An exciton in one subband of a thick well in a magnetic field

The attraction v is the mean of 1/√(r² + z²) over a Gaussian separation z with standard deviation w = 2. In excitonic units the relative motion in the continuum plane has H = −½∇² + V, with V = −v + 0.125r² for equal masses and zero pseudomomentum in a field B = 1. Enclose E, the lowest level with angular momentum m = 2.

Bounds are rounded outwards (lower ones down, upper ones up), and coefficients so as to lower each tangent and raise the parabola. Gaps and percentages come from the printed numbers.

On radial functions, with measure r dr, H = −½(d²/dr² + (1/r)d/dr) + 2/r² + V. Near 0, v ≈ 0.3989 ln(4.239/r), and far out v ≈ 1/r − 2/r³. Since V ≥ −1/r, the Coulomb level with no nodes, n = 5/2, gives E ≥ −1²/(2·2.5²) = −2/25. V is convex in 1/r, so it lies above its tangent at r = 2.1, 1.549 − 2.897/r. Hence E ≥ 1.549 − 2.897²/(2·2.5²) ≥ 0.877. V is concave in r², so it lies below the parabola −0.4895 + 0.1502r² that touches at r = 2.3. Its frequency is ω = √0.3004, so E ≤ −0.4895 + 3ω ≤ 1.1548.

The positive function ψ = r² (r + 27)^(405) exp(−15.08r) has
  Hψ/ψ = V − 113.7032 + 0.2/r + 6144.9/(r + 27) − 81810/(r + 27)².
Interval arithmetic shows that this exceeds 1.11 everywhere, so by Barta's theorem E does too.
Some values, each from the unrounded v:
r | r·v | V | tangent | parabola | Hψ/ψ
0.07 | 0.115 | −1.64 | −39.8 | −0.489 | 2.87
0.2 | 0.244 | −1.22 | −12.9 | −0.483 | 1.42
0.6 | 0.479 | −0.753 | −3.28 | −0.435 | 1.12
1 | 0.614 | −0.489 | −1.35 | −0.339 | 1.12
2 | 0.790 | 0.105 | 0.101 | 0.111 | 1.12
3 | 0.870 | 0.835 | 0.583 | 0.862 | 1.13
6 | 0.954 | 4.34 | 1.07 | 4.92 | 1.76
10 | 0.982 | 12.4 | 1.26 | 14.5 | 5.04

Temple's E ≥ ⟨H⟩ − variance/(ρ − ⟨H⟩) needs a floor ρ under all but one level of m = 2. The tangent at r = 2.6, with n = 7/2, gives 2.461 − 5.048²/(2·3.5²) ≥ 1.42. Counting nodes in a staircase below V gives ρ = 2.12. The trial φ = r² (1 + 1.7r)exp(−1.7r) has Hφ = r² (8.67 − 2.4565r)exp(−1.7r) + Vφ, so ⟨H⟩ ≈ 0.86700 − 0.39405 + 0.70069 = 1.17364, the first term being kinetic, with variance 0.127. Subtracting 0.127/0.946 gives E ≥ 1.03.

Lehmann's and Ritz's bounds from r² (1 + αr)exp(−αr), with a geometric sequence of α chosen afresh in each row. The moments (uncertified) are Ritz's, and the variance is that of the mixture with the highest Temple bound. Gaps are relative to the last ⟨v⟩.
functions | first α | ratio | ⟨r⟩ | ⟨v⟩ | variance | lower | upper | gap/⟨v⟩ | seconds, given the α
1 | 1.7 | – | 2.22 | 0.394 | 0.13 | 1.03 | 1.18 | 0.39 | 0.004
2 | 2 | 1.2 | 2.25 | 0.384 | 0.038 | 1.101 | 1.137 | 0.094 | 0.005
3 | 2.3 | 1.2 | 2.22 | 0.386 | 0.026 | 1.112 | 1.130 | 0.047 | 0.007
5 | 2 | 1.2 | 2.23 | 0.383 | 0.013 | 1.1198 | 1.1261 | 0.016 | 0.009
8 | 2 | 1.2 | 2.24 | 0.382 | 2.4e-4 | 1.12434 | 1.12455 | 5.5e-4 | 0.01
12 | 1 | 1.2 | 2.24 | 0.382 | 3.8e-5 | 1.124492 | 1.124520 | 7.3e-5 | 0.02
17 | 0.6 | 1.2 | 2.24 | 0.382 | 1.3e-6 | 1.1245158 | 1.1245171 | 3.4e-6 | 0.02

So 1.1245158 ≤ E ≤ 1.1245171. Half of the variance comes from r < 1.3 with one function, and from r < 6.7 with 17. Relative to ⟨v⟩, the earlier lower bounds fall short of the best upper one by 315% (Coulomb), 65% (tangent) and 3.8% (Barta).

Some low levels:
m, level | tangent | parabola | lower | upper
0, 1 | −0.4254 | −0.024 | −0.14026 | −0.14024
1, 1 | 0.2961 | 0.5955 | 0.54560 | 0.54561
0, 2 | 0.2961 | 1.1548 | 1.03698 | 1.03704
2, 1 | 0.877 | 1.1548 | 1.12451 | 1.12452
1, 2 | 0.877 | 1.694 | 1.61383 | 1.61401
0, 3 | 0.877 | 2.221 | 2.10405 | 2.10506
So 2p lies at least 0.491 below 2s.